An image state outside a metal in a pressing field

The image charge is 1, and its plane lies β = 0.5 behind the wall, so v = 0.25/(z + 0.5). In atomic units H = −½ d²/dz² + V on the continuum z > 0, with a hard wall at 0 and V = −v + 0.0001z. Enclose E, the lowest level.

Bounds are rounded outwards (lower ones down, upper ones up), and coefficients so as to lower each tangent and raise the parabola; even an exact value may get a small safety margin. Gaps and percentages come from the printed numbers.

Near 0, v ≈ 0.5 − z, and far out v ≈ 0.25/z − 0.125/z². Since V ≥ −0.25/z, the Coulomb level with no nodes, n = 1, gives E ≥ −0.25²/(2·1²) = −1/32. V is convex in 1/z, so it lies above its tangent at z = 4.7, −0.00369 − 0.2065/z. Hence E ≥ −0.00369 − 0.2065²/(2·1²) ≥ −0.02502. V is concave in z², so it lies below the parabola −0.03639 + 0.0001369z² that touches at z = 9.5. Its frequency is ω = √0.0002738, so E ≤ −0.03639 + 1.5ω ≤ −0.01156.

The positive function ψ = z (z + 1)^(0.17) exp(−0.219z) has
  Hψ/ψ = V − 0.0239805 + 0.049/z + 0.20723/(z + 1) + 0.07055/(z + 1)².
Interval arithmetic shows that this exceeds −0.0227 everywhere, so by Barta's theorem E does too.
Some values, each from the unrounded v:
z | z·v | V | tangent | parabola | Hψ/ψ
0.2 | 0.0714 | −0.357 | −1.04 | −0.0364 | 0.0856
0.7 | 0.146 | −0.208 | −0.299 | −0.0363 | −0.0159
2 | 0.200 | −0.0998 | −0.107 | −0.0358 | −0.0224
4 | 0.222 | −0.0552 | −0.0553 | −0.0342 | −0.0226
6 | 0.231 | −0.0379 | −0.0381 | −0.0315 | −0.0226
7 | 0.233 | −0.0326 | −0.0332 | −0.0297 | −0.0226
10 | 0.238 | −0.0228 | −0.0243 | −0.0227 | −0.0225
20 | 0.244 | −0.0102 | −0.0140 | 0.0184 | −0.0217
40 | 0.247 | −0.00217 | −0.00885 | 0.183 | −0.0198

Temple's E ≥ ⟨H⟩ − variance/(ρ − ⟨H⟩) needs a floor ρ under all but one level. The tangent at z = 16, with n = 2, gives 0.00274 − 0.2607²/(2·2²) ≥ −0.00576. That is used as ρ. The trial φ = z (1 + 0.31z)exp(−0.31z) has Hφ = z (0.14415 − 0.0148955z)exp(−0.31z) + Vφ, so ⟨H⟩ ≈ 0.02059 − 0.04340 + 0.00069 = −0.02212, the first term being kinetic, with variance 6.35e-5. Subtracting 6.35e-5/0.0164 gives E ≥ −0.0260.

Lehmann's and Ritz's bounds from z (1 + αz)exp(−αz), with a geometric sequence of α chosen afresh in each row. The moments (uncertified) are Ritz's, and the variance is that of the mixture with the highest Temple bound. Gaps are relative to the last ⟨v⟩.
functions | first α | ratio | ⟨z⟩ | ⟨v⟩ | variance | lower | upper | gap/⟨v⟩ | seconds, given the α
1 | 0.31 | – | 6.91 | 0.0434 | 6.3e-5 | −0.0260 | −0.0221 | 0.093 | 0.01
2 | 0.28 | 3 | 7.37 | 0.0421 | 3.0e-6 | −0.02257 | −0.02239 | 0.0043 | 0.01
3 | 0.28 | 2 | 7.28 | 0.0425 | 1.2e-6 | −0.022461 | −0.022389 | 0.0017 | 0.02
5 | 0.3 | 1.3 | 7.44 | 0.0421 | 6.9e-7 | −0.022450 | −0.022408 | 0.0010 | 0.03
8 | 0.2 | 1.5 | 7.47 | 0.0420 | 5.1e-8 | −0.02241232 | −0.02241135 | 2.3e-5 | 0.03
12 | 0.05 | 1.5 | 7.46 | 0.0420 | 3.2e-11 | −0.0224118079 | −0.0224118060 | 4.5e-8 | 0.04

So −0.0224118079 ≤ E ≤ −0.0224118060. Half of the variance comes from z < 0.86 with one function, and from z < 0.33 with 12. Relative to ⟨v⟩, the earlier lower bounds fall short of the best upper one by 21% (Coulomb), 6.2% (tangent) and 0.69% (Barta).

Varying the pressing field:
the pressing field | tangent | parabola | lower | upper
0.000035 | −0.02532 | −0.0122 | −0.022902 | −0.022899
0.00007 | −0.02516 | −0.01186 | −0.022638 | −0.022635
0.0001 | −0.02502 | −0.01156 | −0.022412 | −0.022411
0.00014 | −0.02482 | −0.01119 | −0.022116 | −0.022113
0.00028 | −0.02416 | −0.0099 | −0.021092 | −0.021089